²³O in the d5/2–s1/2–d3/2 shell model with a contact force

²³O is modelled as seven neutrons outside an inert ¹⁶O core, in the finite basis of the orbits 0d5/2, 1s1/2 and 0d3/2 at ε = 0, 0.9 and 5.1 MeV. They interact only through the contact force −C b³ δ(r₁ − r₂), for oscillator orbitals of length b, with C = 50 MeV. Bound the ground-state energy E, the lowest of 119 levels.

Bounds are rounded outwards (lower ones down, upper ones up). Gaps come from the printed numbers, and each set of other percentages is rounded to sum to 100%, counting any unlisted rest.

Diagonal elements of the interaction V, in MeV:
d5/2–d5/2, J = 0, 2, 4: −2.50, −0.57, −0.24
d5/2–s1/2, J = 2, 3: −0.60, 0
d5/2–d3/2, J = 1…4: 0, −0.29, 0, −0.95
s1/2–s1/2, J = 0: −2.03
s1/2–d3/2, J = 1, 2: 0, −0.40
d3/2–d3/2, J = 0, 2: −1.67, −0.33
Between J = 0 pairs in d5/2, s1/2, d3/2, V ≈ [−2.50, −0.86, −2.04; −0.86, −2.03, −0.70; −2.04, −0.70, −1.67].

Average over all determinants of (d5/2)⁶ (s1/2)¹. Pair counts times means of the unrounded V are 15·(−0.500) for d5/2–d5/2 and 6·(−0.248) for d5/2–s1/2. With Σε = 0.9, this centroid gives E ≤ −8.08.

H is the sum over 21 pairs of V + (ε₁ + ε₂)/6, whose lowest eigenvalues are at least −4.134 (J = 0), −1.408 (J = 2), −1.250 (J = 0) and −0.652 (J = 4). So E ≥ 21·(−4.134) ≥ −86.82. By Sasaki's bound one pair state holds at most (7 − 1)/2 = 3 pairs, so filling the multiplets gives E ≥ 3·(−4.134) + 15·(−1.408) + 3·(−1.250) ≥ −37.28.

Minimizing ⟨H⟩ over two-body density matrices that obey necessary conditions gives a lower bound. Coupled to good angular momentum, the matrix has 30 entries. D, Q and G require ⟨O†O⟩ ≥ 0 for O = aa, a†a† and a†a, and T1 and T2 require ⟨O†O + OO†⟩ ≥ 0 for a†a†a† and a†a†a, in blocks labelled by the rank of O. Where a row's optimum clearly violates a block not yet imposed, one is named.
conditions | blocks, largest size | E ≥ | gap | violated eigenvalue | time
D | 5, 5 | −86.82 | 1682% | G(1): −3.6 | 9 ms
DQ | 10, 5 | −39.52 | 663% | G(1): −1.5 | 10 ms
DG | 11, 8 | −10.41 | 35% | Q(0): −0.18 | 30 ms
DQG | 16, 8 | −10.08 | 28% | T1(3/2): −0.045 | 30 ms
+T1 | 22, 10 | −10.00 | 26% | T2(3/2): −0.0047 | 40 ms
+T2 | 29, 32 | −9.97 | 26% | – | 0.1 s
From above, Hartree–Fock (40 ms) gives −8.11 and diagonalization (119 states, 7 ms) gives −8.78. So −9.97 ≤ E ≤ −8.78 MeV, with the lower bound from the +T2 row, whose own certificate isn't printed. Gaps to that upper bound are shares of 4.64 MeV, the depth of V's lowest eigenvalue.

In the trial state, the DQG certificate's squares make up its gap of 1.30 MeV (G 86%, Q 13%, D 1%). Of its 6 G blocks, these matter most. Listed, from unrounded values, are the lowest eigenvalue at the DQ optimum, the MeV lost if the block is dropped, its squares' value in the trial state, and the main transitions in its leading square.
block | eigenvalue | loss | value | transitions
(1) | −1.50 | 3.1 | 0.90 | 98% d3/2→d3/2
(3) | −1.50 | 0.077 | 0.17 | 61% d3/2→d5/2, 16% s1/2→d5/2, 9% d5/2→d5/2
(2) | −1.38 | 0.014 | 0.04 | 87% d3/2→d5/2

The orbits' occupations (uncertified), and the number of pairs in the fullest J = 0 state, with I the total spin:
optimum | d5/2 | s1/2 | d3/2 | pairs | ⟨I²⟩
DQ | 3.85 | 1.15 | 2.00 | 10.15 | −80.9
DQG | 5.17 | 1.47 | 0.36 | 1.44 | 0.02
+T1 | 5.01 | 1.58 | 0.42 | 1.54 | 0.0
+T2 | 5.04 | 1.55 | 0.41 | 1.52 | 0.02
Hartree–Fock | 6.00 | 1.00 | 0.003 | 1.00 | 0.8
diagonalization | 5.85 | 1.00 | 0.14 | 1.06 | 0.8
The +T2 optimum is still no state, as an odd number of nucleons has ⟨I²⟩ ≥ 3/4.

The lowest level of each of these spins, with the same H, has these two lower bounds and upper bound:
I | DQG | +T2 | E ≤
1/2 | −9.99 | −9.87 | −8.78
3/2 | −9.59 | −9.42 | −5.93
5/2 | −8.86 | −8.58 | −8.26
7/2 | −7.72 | −7.26 | −3.59
9/2 | −6.11 | −5.44 | −3.14
11/2 | −4.03 | −2.90 | −2.73
13/2 | −1.51 | 1.88 | 2.39
These figures can't order I = 3/2 against I = 1/2. Above the I = 1/2 level, I = 5/2 lies at 0.20 to 1.61, I = 7/2 lies at 1.52 to 6.28 and I = 9/2 lies at 3.34 to 6.73 MeV, and I = 11/2 and 13/2 lie above it too.